Casimir bounds for a Heisenberg magnet on an infinite chain of corner-sharing tetrahedra

Site i has spin sᵢ and spin vector Sᵢ (ħ = 1). H is the sum of h over all shifts of the site numbers by multiples of 3. Enclose the ground-state energy per cell, e₀, for
  (a) h = 3S₁·S₂ + 3S₁·S₃ + 3S₁·S₄ + 3S₂·S₃ + 2S₂·S₄ + 2S₃·S₄, with spin 1/2 on site 1; 1 on sites 2 and 3
  (b) h = 2S₁·S₂ + 2S₁·S₃ + S₁·S₄ + S₂·S₃ + S₂·S₄ + 3S₃·S₄, with spin 1 on site 1; 1/2 on sites 2 and 3
  (c) h = S₁·S₂ + S₁·S₃ + 2S₁·S₄ + 2S₂·S₃ + S₂·S₄ + S₃·S₄, with all spins 1/2

(a) Giving each term its own lowest eigenvalue, e₀ ≥ −73/4. Larger blocks can do better, and the addition of angular momenta solves some of them. Translates of a term count as the same term.

If the spins of two groups of sites add up to p ≥ q, the scalar product of their spin vectors is at least −q(p + 1). Allowing stars (a site with some of its neighbours), write h as the sum of the left sides in
  (3/2)S₄·(S₁ + S₂ + S₃ + S₅ + S₆ + S₇) ≥ −(3/2)·(1/2)·6 = −9/2
  S₂·(S₁ + S₃) ≥ −1·(5/2) = −5/2
  (1/2)S₂·(S₁ + S₃ + S₄) ≥ −(1/2)·1·3 = −3/2
  S₃·(S₁ + S₂) ≥ −5/2
  (1/2)S₃·(S₁ + S₂ + S₄) ≥ −3/2
The shared terms add up: (3/2)·2 = 3 for S₁·S₄; 3/2 + 1/2 = 2 for S₂·S₄, S₃·S₄; 3/2 + 1 + 1/2 = 3 for S₁·S₂, S₁·S₃; 1 + 1/2 + 1 + 1/2 = 3 for S₂·S₃. So e₀ ≥ −25/2 = −12.5.

Over all pairs of a group with total spin S, Σ Sᵢ·Sⱼ = [S(S+1) − Σ sᵢ(sᵢ+1)]/2. Allowing fully connected groups, write h as the sum of the left sides in
  (1/2)S₄·(S₁ + S₇) ≥ −(1/2)·(1/2)·2 = −1/2
  S₁·S₂ + S₁·S₃ + S₂·S₃ ≥ (3/4 − 3/4 − 2·2)/2 = −2
  2[S₁·S₂ + S₁·S₃ + S₁·S₄ + S₂·S₃ + S₂·S₄ + S₃·S₄] ≥ 2(0 − 2·(3/4) − 2·2)/2 = −11/2
Here (1/2)·2 + 2 = 3 for S₁·S₄; 1 + 2 = 3 for S₁·S₂, S₁·S₃, S₂·S₃. So e₀ ≥ −8. Allowing bipartite blocks (two groups with every bond between them) gains nothing.

For an upper bound, take the state, repeated every six sites, with
  the singlets S₂·S₃ = S₅·S₆ = −2, S₄·S₇ = −3/4
A bond between separate factors of the state gives ⟨Sᵢᶻ⟩⟨Sⱼᶻ⟩. Two cells give e₀ ≤ [3·(−2) + 3·(−3/4) + 3·(−2)]/2 = −57/8 = −7.125.

Hence −8 ≤ e₀ ≤ −7.125, a gap of 12% of the trial energy's depth below the spectrum's mean (at 0). A ring of 9 sites, which the trial state does not fit, gives −6.994 (uncertified).

(b) Term by term, e₀ ≥ −43/4.

Allowing stars, write h as the sum of the left sides in
  S₄·(S₃ + S₅) ≥ −1·2 = −2
  (1/2)S₄·(S₂ + S₃ + S₅ + S₆) ≥ −3/2
  (1/2)S₄·(S₁ + S₂ + S₃ + S₅ + S₆ + S₇) ≥ −(1/2)·1·5 = −5/2
  S₃·(S₁ + S₂ + S₄) ≥ −(1/2)·(7/2) = −7/4
Here 1 + 1/2 + 1/2 + 1 = 3 for S₃·S₄; 1 + 1/2 + 1/2 = 2 for S₁·S₂; 1/2 + 1/2 = 1 for S₂·S₄; 1/2 + 1/2 + 1 = 2 for S₁·S₃; (1/2)·2 = 1 for S₁·S₄. So e₀ ≥ −31/4 = −7.75.

Allowing fully connected groups, write h as the sum of the left sides in
  S₄·S₃ ≥ −(1/2)·2 = −1
  S₄·(S₃ + S₅ + S₆) ≥ −5/2
  S₁·S₂ + S₁·S₃ + S₁·S₄ + S₂·S₃ + S₂·S₄ + S₃·S₄ ≥ (0 − 2·2 − 2·(3/4))/2 = −11/4
Here 1 + 1 + 1 = 3 for S₃·S₄; 1 + 1 = 2 for S₁·S₂, S₁·S₃. So e₀ ≥ −25/4 = −6.25. Allowing bipartite blocks gains nothing.

For an upper bound, take the state, repeated every three sites, with
  S₄ and S₃ + S₅ (spin 1) coupled to spin 0, with scalar product −2
In a group of sites at its largest spin p, Sᵢ acts as sᵢ/p times the group's spin, and an inner bond gives sᵢsⱼ. This gives ⟨h⟩ = 2·(−1) + 3·(−1) = −5.

Hence −6.25 ≤ e₀ ≤ −5, a gap of 25% of the trial energy's depth below the spectrum's mean (at 0). A ring of 9 sites gives −5.106 (uncertified).

(c) Term by term, e₀ ≥ −6.

Allowing stars, write h as the sum of the left sides in
  2S₂·S₃ ≥ −2·(1/2)·(3/2) = −3/2
  S₄·(S₁ + S₂ + S₃ + S₅ + S₆ + S₇) ≥ −(1/2)·4 = −2
Here 1·2 = 2 for S₁·S₄. So e₀ ≥ −7/2 = −3.5.

Allowing fully connected groups, write h as the sum of the left sides in
  S₄·(S₁ + S₇) ≥ −1
  S₁·S₂ + S₁·S₃ + S₂·S₃ ≥ (3/4 − 3·(3/4))/2 = −3/4
  S₂·S₃ + S₂·S₄ + S₃·S₄ ≥ −3/4
Here 1·2 = 2 for S₁·S₄; 1 + 1 = 2 for S₂·S₃. So e₀ ≥ −5/2 = −2.5. Allowing bipartite blocks gains nothing.

For an upper bound, take the state, repeated every six sites, with
  the singlets S₁·S₄ = S₂·S₃ = S₅·S₆ = −3/4
Two cells give e₀ ≤ [2·(−3/4) + 2·(−3/4) + 2·(−3/4)]/2 = −9/4 = −2.25.

Hence −2.5 ≤ e₀ ≤ −2.25, a gap of 11% of the trial energy's depth below the spectrum's mean (at 0). A ring of 12 sites gives −2.500.